A donor in a prolate valley and a magnetic field

The masses along x, y and z are 1, 1 and 10. In effective atomic units H = ½(p_x + A_x)² + ½(p_y + A_y)² + 0.05p_z² − 1/r, with A = ½(−y, x, 0) for a field B = 1. Enclose E, the lowest level with L_z = m = −1 and even parity under z → −z, in the 3D continuum.

Bounds are rounded outwards (lower ones down, upper ones up). Gaps and percentages come from the printed numbers.

Without the attraction the spectrum starts at E₀ = 0.5, the lowest Landau level.

Lowering every inverse mass to 0.1 and dropping the harmonic term leaves a Coulomb level with n = 2, so E ≥ −1/(2·0.1·2²) − 0.5 ≥ −1.7500. The kinetic energy contains 0.05(p_x² + p_y² + p_z²) and 0.45(p_x² + p_y²). Each can take part of the charge, as a Coulomb problem in 3 and 2 dimensions with n ≥ 2 and 3/2. Shares in the ratio 0.4 : 2.025 give E ≥ −1/4.85 − 0.5 ≥ −0.7062. From above, the trial function r e^(−λr) with nℓ = 2p has ⟨H⟩ = 0.41λ² − 0.5λ − 0.5 + 0.75/λ², and λ = 1.4 gives E ≤ −0.0137.

To prove E ≥ ε, show that H − ε has no negative eigenvalue. For a share t of the kinetic energy, write H − ε = [t(p² + λ²)/2 − 1/r] + W. The bracket is diagonal in the Sturmians, which are Coulomb functions with the common exponent λ and ⟨1/r⟩ = 1. Its entries are tλn − 1, with n = radial nodes + ℓ + 1, so only the first few are negative. W is a sum of squares ‖Xψ‖². Projecting each Xψ on a few Sturmians can only lower it, and leaves a finite matrix (Bazley–Fox).

Take t = 0.1, λ = 3.3 and ε = −0.1446, so that W = 0.45|p_x − ip_y − ½i(x − iy)|² + 0.0125(x² + y²) + 0.0001 in this sector, where |X|² means X†X. Drop the last term, which is positive. Let c₁ to c₈ be ψ's coefficients on (nℓ) = 2p, 3p, 4p, 4f, 5p, 5f, 6p, 6f. The bracket is nonnegative on all others, and on these it gives
  −0.34c₁² − 0.01c₂² + 0.32c₃² + 0.32c₄² + 0.65c₅² + 0.65c₆² + 0.98c₇² + 0.98c₈².
Projected on n ≤ 4, the term in |p_x − ip_y − ½i(x − iy)|² adds
  1.755(c₁ + 0.6068c₂ − 0.3383c₃ + 0.4855c₄ − 0.2905c₅ + 0.1967c₆ + 0.02627c₇ − 0.01720c₈)²
  + 1.232(c₂ + 0.4902c₃ − 0.1258c₄ − 0.8885c₅ + 0.6150c₆ + 0.07153c₇ − 0.04683c₈)².
The term in x² + y² adds
  0.004174(c₁ − (3/2)c₂ + (3√10/10)c₃ − (2√15/15)c₄ − (√5/10)c₅ + (√30/30)c₆)²
  + 0.007304(c₂ − (3√10/5)c₃ + (8√15/105)c₄ + (3√5/5)c₅ − 0.5738c₆ − (2√35/35)c₇ + (2√15/35)c₈)²
  + 0.003826(c₃ − (25√2/22)c₅ + (2√14/11)c₇)²
  + 0.004373(c₄ − (29√2/44)c₆ + (3/11)c₈)²
  + 5.534e-4(c₅ − (2√7/7)c₇)²
  + 0.002561(c₆ − (√2/3)c₈)².
The sum has the diagonal 1.42, 1.88, 0.851, 0.759, 1.79, 1.19, 0.990, 0.984. Eliminating c₈ down to c₁ gives the pivots 0.984, 0.990, 1.19, 1.28, 0.752, 0.547, 0.551, 0.030. With no negative pivots, E ≥ −0.1446.

Now every square is projected on n ≤ N + 1 and ℓ ≤ max ℓ + 1. The upper bound is Rayleigh–Ritz's on n ≤ N, with its own λ, and both are checked in interval arithmetic.
N | max ℓ | functions | λ | t | lower | upper | gap/binding | seconds, given λ
2 | 1 | 1 | 3.5 | 0.096 | −0.20 | −0.013 | 0.32 | 0.06
3 | 2 | 2 | 2.9 | 0.099 | −0.129 | −0.056 | 0.12 | 0.06
4 | 3 | 4 | 3 | 0.099 | −0.0940 | −0.079 | 0.025 | 0.07
6 | 5 | 9 | 3 | 0.099 | −0.09061 | −0.0887 | 0.0032 | 0.06
8 | 7 | 16 | 4 | 0.065 | −0.090177 | −0.08996 | 3.7e-4 | 0.07
11 | 10 | 30 | 4 | 0.065 | −0.0901301 | −0.090101 | 4.9e-5 | 0.07
15 | 14 | 56 | 6 | 0.031 | −0.09012242 | −0.09012140 | 1.7e-6 | 0.08
21 | 18 | 108 | 6 | 0.031 | −0.090121999 | −0.090121943 | 9.5e-8 | 0.09
The binding energy obeys 0.590121943 ≤ E₀ − E ≤ 0.590121999, and relative gaps use its lower end. The earlier lower bounds fall short of the best upper one by 281% (heaviest mass), 104% (split charge) and 9.2% (the worked projection).

At N = 11 and ε = −0.0901301, W = 0.4675|p_x − ip_y − ½i(x − iy)|² + 0.008125(x² + y²) + 0.0175p_z² + 0.0051301. Without the term in |p_x − ip_y − ½i(x − iy)|², the bound is −1.4; without x² + y², the bound is −0.115; without p_z², the bound is −0.108.

Keeping only the lowest angular momenta, at N = 11 and the same λ, with t searched afresh:
max ℓ | its weight in ψ at N = 21 (uncertified) | lower | upper
1 | 0.9283 | −0.140 | −0.066
3 | 0.0656 | −0.0926 | −0.0857
5 | 0.0055 | −0.09036 | −0.08937
7 | 5.2e-4 | −0.090154 | −0.09000

The best Ritz function's moments (uncertified), with the first trial's in brackets, are ⟨1/r⟩ ≈ 0.686 (0.700), ⟨x² + y²⟩ ≈ 3.01 (3.06), ⟨z²⟩ ≈ 0.306 (0.765), ⟨p_x² + p_y²⟩ ≈ 1.35 (1.57) and ⟨p_z²⟩ ≈ 0.850 (0.392).

Other levels, bounded the same way:
sector | level | lower | upper | level − E ≥ | ≤
m = 0, even in z | 1 | −0.82342 | −0.82340 | −0.73330 | −0.73327
m = 0, odd in z | 1 | −0.19444 | −0.19443 | −0.10432 | −0.10430
m = −1, odd in z | 1 | 0.06996 | 0.06999 | 0.16008 | 0.16012

The sector's lowest level of H + gp_z² is concave in g, and its slope is the mean ⟨p_z²⟩. So the chords between lower bounds at ±g and E ≤ −0.090121943 enclose that mean.
g | lower at g | lower at −g | mean ≥ | ≤
0.01 | −0.082156213 | −0.099296314 | 0.79 | 0.92
0.002 | −0.088444547 | −0.091847126 | 0.838 | 0.863
0.0002 | −0.089952160 | −0.090292315 | 0.8489 | 0.8519